Sharing out the kinetic energy in H₅⁴⁺ as a trigonal bipyramid

Nuclei 1–3 (charge 1) are at height z = 0, 1.5 from the z axis, at azimuths 0°, 120° and 240°; nucleus 4 (charge 1) is at (0,0,2.5); nucleus 5 (charge 1) is at (0,0,−2.5). They are held fixed. An electron in ℝ³, at distances r₁, …, r₅ from them, has H = −½Δ − 1/r₁ − … − 1/r₅ in atomic units. How well do fragments of fewer than 5 nuclei bound its ground energy E from below?

Bounds are rounded outwards (lower ones down, upper ones up). Gaps, and the percentages of them closed, come from the printed bounds.

The point group D₃h makes the sites within {1–3} and {4,5} equivalent. The distances are
site | to 1 | to 2 | to 3 | to 4 | to 5
1 | 0 | 2.60 | 2.60 | 2.92 | 2.92
4 | 2.92 | 2.92 | 2.92 | 0 | 5

If H is an average of Hamiltonians with charges on fewer sites, E is at least the average of their ground energies, since H's ground state is a trial state for each of these fragments. If each fragment's weight is shared among its images under D₃h, it's enough to match the total charges 3 on {1–3} and 2 on {4,5}. Single atoms do best with charge 5 each and the weights 3/5 and 2/5, which gives E ≥ −12.5. For more sites, a search with linear programs picks weights, and charges in steps of 0.5. Pairs are certified in spheroidal coordinates, larger fragments by Birman–Schwinger.

With nearest-neighbour pairs:
−½Δ − 2.5/r₁ − 2.5/r₂ (sites 2.60 apart) ≥ −4.139, weight 1/5
−½Δ − 2.5/r₁ − 2.5/r₄ (sites 2.92 apart) ≥ −4.011, weight 4/5
The charges add up: (1/5)(5) + (4/5)(2.5) = 3 on {1–3}; (4/5)(2.5) = 2 on {4,5}. So E ≥ −(1/5)(4.139) − (4/5)(4.011) ≥ −4.037.

With all pairs:
−½Δ − 2.5/r₁ − 2.5/r₂ (sites 2.60 apart) ≥ −4.139, weight 3/5
−½Δ − 2.5/r₄ − 2.5/r₅ (sites 5 apart) ≥ −3.626, weight 2/5
The charges add up: (3/5)(5) = 3 on {1–3}; (2/5)(5) = 2 on {4,5}. So E ≥ −(3/5)(4.139) − (2/5)(3.626) ≥ −3.934.

With triples:
−½Δ − 2/r₁ − 2/r₂ − 2/r₃ (sites 2.60, 2.60, 2.60 apart) ≥ −3.739, weight 1/3
−½Δ − 1.5/r₁ − 1.5/r₄ − 1.5/r₅ (sites 2.92, 2.92, 5 apart) ≥ −2.200, weight 2/3
The charges add up: (1/3)(6) + (2/3)(1.5) = 3 on {1–3}; (2/3)(3) = 2 on {4,5}. So E ≥ −(1/3)(3.739) − (2/3)(2.200) ≥ −2.713.

With quadruples:
−½Δ − 1.5/r₁ − 1.5/r₂ − 1.5/r₃ − 1.5/r₄ (sites 2.60, 2.60, 2.92, 2.60, 2.92, 2.92 apart) ≥ −3.100, weight 1/3
−½Δ − 1/r₁ − 1/r₂ − 1/r₄ − 1/r₅ (sites 2.60, 2.92, 2.92, 2.92, 2.92, 5 apart) ≥ −1.731, weight 1/2
−½Δ − 1.5/r₁ − 1.5/r₂ − 1.5/r₄ − 1.5/r₅ ≥ −2.918, weight 1/6
The charges add up: (1/3)(4.5) + (1/2)(2) + (1/6)(3) = 3 on {1–3}; (1/3)(1.5) + (1/2)(2) + (1/6)(3) = 2 on {4,5}. So E ≥ −(1/3)(3.100) − (1/2)(1.731) − (1/6)(2.918) ≥ −2.386.

All 5 nuclei together, with 19 Sturmian shells each, give −2.2207 ≤ E ≤ −2.2193 in 2.2 s. Gaps are measured from −2.2193.
fragments | site sets tried | lower | gap/(−E) | previous gap closed | added time
atoms | 2 | −12.5 | 463% | – | –
nearest-neighbour pairs | 2 | −4.037 | 82% | 82% | 0.1 s
all pairs | 3 | −3.934 | 77% | 6% | 0.1 s
triples | 3 | −2.713 | 22% | 71% | 8.7 s
quadruples | 2 | −2.386 | 7.5% | 66% | 9.2 s

By weight, the chosen pairs are 3.56 apart, against 3.03 over all 10 pairs. Searching again without one pair and its equivalents takes −3.934 to −5.188 for {1,2} and −4.037 for {4,5}. The pair bound lets each fragment choose its own state, with these uncertified moments:
state | ⟨−½Δ⟩ | ⟨1/r⟩ at 1–3 | ⟨1/r⟩ at 4,5
{1,2}, charges 2.5, 2.5 | 2.92 | 1.41 | –
{4,5}, charges 2.5, 2.5 | 3.12 | – | 1.35
all 5 | 0.49 | 0.633 | 0.406
On average they pay 3.00 of kinetic energy for 6.93 of attraction, where the real state pays 0.49 for 2.7.

The nuclei repel by at least 3.412, so the −2.713 from triples, unlike the atoms' bound, puts this geometry above −0.5, the energy of hydrogen and 4 distant bare nuclei.